A quantum Hall bilayer at total filling 2/5 of a Landau level that is 90% n = 1 and 10% n = 0, with Yukawa repulsion

Spin-polarized electrons, half in each of two infinite planes, are confined to a Landau level that is 90% n = 1 and 10% n = 0, at total filling ν = 2/5, with no tunnelling. Lengths are in magnetic lengths ℓ, and energies in e²/ℓ. The pair potential is v(r) = exp(−0.2r)/r, with transform v̂(k) = 2π/√(k² + 0.04). The level's form factor is F = 1 − (9/20)x, with x = k². Between the layers it is v_o = v(√(r² + d²)), for separations d = 0.5, 1 and 3. We bound ε, the least interaction energy per particle less the uniform mean field, in this projected model.

Bounds are rounded outwards: lower ones and their terms down, and upper ones (the trial states' energies) up. Gaps and percentages come from the printed numbers.

A particle has on average aₘ ≥ 0 partners of relative angular momentum m in its own layer, and bₘ ≥ 0 in the other. The guiding centres Rⱼ have three nonnegative structure factors s = ⟨|Σⱼσⱼ exp(ik·Rⱼ)|²⟩/N, averaged over angles. In s₊, σ = 1 and the mean density's peak is removed; in s₋, σ = ±1 by layer; and in sₓ, σ flips the layer. With [f] = ∫s f exp(−x/2) dx, x = k² and Laguerre's Lₘ(x),

aₘ = 2/5 − 2(−1)ᵐ + ([Lₘ]₊ + [Lₘ]₋)/2, bₘ = 2/5 + ([Lₘ]₊ − [Lₘ]₋)/2, [Lₘ]ₓ = (−1)ᵐ(2 − bₘ).

The last relation holds because swapping a pair's labels is, by the statistics, swapping its positions. Likewise aₘ = 0 for even m. With U_± = F²(v̂ ± v̂_o)/(8π), ε = ε₀ + ([U₊]₊ + [U₋]₋)/2, where ε₀ = −½∫(U₊ + U₋) exp(−x/2) dx = −0.36139, rounded down. Since s ≥ 0, any W ≤ U has [W] ≤ [U], and any Y ≥ 0 has [Y] ≥ 0. A certificate is a W whose moment the constraints bound from below. Interval arithmetic proves each inequality for all x > 0.

d = 0.5.
W₊ = 0.0655L₀ + 0.014L₁ + 0.05L₂ + 0.008L₃ = 0.1375 − 0.138x + 0.074x²/2 − 0.008x³/6 ≤ U₊
W₋ = 0.0475L₀ + 0.014L₁ + 0.032L₂ + 0.004L₃ = 0.0975 − 0.09x + 0.044x²/2 − 0.004x³/6 ≤ U₋
Y = 0.001L₀ ≥ 0

x | 0.5 | 1 | 1.4 | 2.4 | 4 | 6.8 | 9.6 | 15
U₊ | 0.3458 | 0.1187 | 0.0442 | 0.0015 | 0.1087 | 0.5154 | 1.075 | 2.438
W₊ | 0.0776 | 0.0352 | 0.0132 | 0.0010 | 0.0922 | 0.4907 | 1.043 | 1.893
U₋ | 0.0628 | 0.0296 | 0.0129 | 0.0006 | 0.0505 | 0.2959 | 0.6996 | 1.825
W₋ | 0.0579 | 0.0288 | 0.0128 | −0.0010 | 0.0468 | 0.2932 | 0.6712 | 1.448
Y | 0.0010 | 0.0010 | 0.0010 | 0.0010 | 0.0010 | 0.0010 | 0.0010 | 0.0010

So [W₊]₊ + [W₋]₋ − [Y]ₓ = 0.308 − 0.275ν + 0.019b₀ + 0.028a₁ + 0.018b₂ + 0.012a₃ + 0.004b₃, and ε ≥ −0.36139 + 0.09900 = −0.26239.

d = 1.
W₊ = 0.076L₀ + 0.0245L₁ + 0.048L₂ + 0.008L₃ = 0.1565 − 0.1445x + 0.072x²/2 − 0.008x³/6 ≤ U₊
W₋ = 0.071L₀ + 0.0245L₁ + 0.044L₂ + 0.008L₃ = 0.1475 − 0.1365x + 0.068x²/2 − 0.008x³/6 ≤ U₋
Y = 0.001L₀ ≥ 0

x | 0.5 | 1 | 1.6 | 2.1 | 4 | 6.9 | 8.9 | 15
U₊ | 0.3023 | 0.1009 | 0.0196 | 0.0006 | 0.0903 | 0.4507 | 0.7930 | 2.175
W₊ | 0.0931 | 0.0467 | 0.0120 | −0.0005 | 0.0692 | 0.4354 | 0.7821 | 1.589
U₋ | 0.1063 | 0.0474 | 0.0111 | 0.0004 | 0.0689 | 0.3903 | 0.7171 | 2.087
W₋ | 0.0876 | 0.0437 | 0.0107 | −0.0016 | 0.0602 | 0.3864 | 0.6858 | 1.250
Y | 0.0010 | 0.0010 | 0.0010 | 0.0010 | 0.0010 | 0.0010 | 0.0010 | 0.0010

So [W₊]₊ + [W₋]₋ − [Y]ₓ = 0.346 − 0.313ν + 0.006b₀ + 0.049a₁ + 0.004b₂ + 0.016a₃, and ε ≥ −0.36139 + 0.11040 = −0.25099.

d = 3.
W₊ = 0.0855L₀ + 0.032L₁ + 0.05L₂ + 0.0095L₃ = 0.177 − 0.1605x + 0.0785x²/2 − 0.0095x³/6 ≤ U₊
W₋ = W₊ ≤ U₋

x | 0.5 | 1 | 1.7 | 1.8 | 4 | 7.6 | 10 | 15
U₊ | 0.2269 | 0.0776 | 0.0107 | 0.0068 | 0.0798 | 0.5298 | 0.9666 | 2.131
W₊ | 0.1064 | 0.0542 | 0.0098 | 0.0060 | 0.0617 | 0.5292 | 0.9137 | 1.257
U₋ | 0.1818 | 0.0707 | 0.0103 | 0.0065 | 0.0794 | 0.5296 | 0.9664 | 2.131

So [W₊]₊ + [W₋]₋ = 0.376 − 0.354ν + 0.064a₁ + 0.019a₃, and ε ≥ −0.36139 + 0.11720 = −0.24419.

Upper bounds come from Hartree–Fock states. In a coherent one every electron is in the layers' even superposition, and in a staggered one each layer has its own shifted copy of the pattern.

State | d = 0.5 | d = 1 | d = 3
coherent uniform occupation | −0.1178 | −0.1051 | −0.0852
coherent stripes | −0.2087 (period 4.8) | −0.1886 (period 4.8) | −0.1495 (period 4.8)
coherent triangular Wigner crystal | −0.2160 | −0.1955 | −0.1550
coherent triangular crystal of 2-particle bubbles | −0.2138 | −0.1935 | −0.1533
coherent triangular crystal of 3-particle bubbles | −0.1942 | −0.1767 | −0.1412
staggered stripes | −0.2020 (period 8.8) | −0.1852 (period 6.3) | −0.1813 (period 5.2)
staggered triangular Wigner crystal | −0.2157 | −0.2146 | −0.2130
staggered square Wigner crystal | −0.2202 | −0.2156 | −0.2103
staggered square crystal of 2-particle bubbles | −0.2048 | −0.1856 | −0.1553

Optimized lower bounds follow, first from the pair constraints up to a given m, and last with one group of them left out.

Constraints | d = 0.5 | d = 1 | d = 3 | Time
s ≥ 0 alone | −0.3614 | −0.3614 | −0.3614 | –
m ≤ 1 | −0.3614 | −0.3614 | −0.3614 | 0.07 s
m ≤ 3 | −0.2593 | −0.2479 | −0.2434 | 0.1 s
m ≤ 5 | −0.2576 | −0.2421 | −0.2322 | 0.1 s
m ≤ 7 | −0.2575 | −0.2421 | −0.2307 | 0.3 s
m ≤ 11 | −0.2569 | −0.2417 | −0.2306 | 0.4 s
m ≤ 15 | −0.2567 | −0.2413 | −0.2304 | 0.5 s
m ≤ 19 | −0.2566 | −0.2412 | −0.2302 | 0.9 s
m ≤ 19 without the statistics' zeros | −0.2567 | −0.2412 | −0.2304 | –
m ≤ 18 without aₘ ≥ 0 | −0.2702 | −0.2642 | −0.2626 | –
m ≤ 19 without bₘ ≥ 0 | −0.2734 | −0.2463 | −0.2306 | –
m ≤ 19 without sₓ ≥ 0 | −0.2566 | −0.2412 | −0.2302 | –

With gaps relative to the best trial energy:
At d = 0.5, −0.2566 ≤ ε ≤ −0.2202 (17%).
At d = 1, −0.2412 ≤ ε ≤ −0.2156 (12%).
At d = 3, −0.2302 ≤ ε ≤ −0.2130 (8.1%).

The first amplitudes at the relaxations' optima are uncertified, and 0 means under 0.0005.

m | 0 | 1 | 2 | 3 | 4 | 5 | 6 | 7
pseudopotential Vₘ in a layer | 0.463 | 0.290 | 0.289 | 0.172 | 0.128 | 0.102 | 0.0849 | 0.0721
d = 0.5, Vₘ across | 0.357 | 0.256 | 0.218 | 0.160 | 0.124 | 0.100 | 0.0834 | 0.0711
d = 0.5, aₘ | 0 | 0 | 0 | 0 | 0 | 1.77 | 0 | 0.46
d = 0.5, bₘ | 0 | 0.48 | 0 | 0 | 0.67 | 3.69 | 0 | 0
d = 1, Vₘ across | 0.281 | 0.215 | 0.177 | 0.141 | 0.114 | 0.0938 | 0.0793 | 0.0682
d = 1, aₘ | 0 | 0 | 0 | 0 | 0 | 0 | 0 | 3.67
d = 1, bₘ | 0 | 0.68 | 0 | 0 | 0.62 | 3.32 | 0 | 0
d = 3, Vₘ across | 0.120 | 0.103 | 0.0896 | 0.0782 | 0.0687 | 0.0608 | 0.0541 | 0.0485
d = 3, aₘ | 0 | 0 | 0 | 0 | 0 | 0 | 0 | 0.88
d = 3, bₘ | 0 | 0 | 0.83 | 2.30 | 0 | 0 | 0 | 0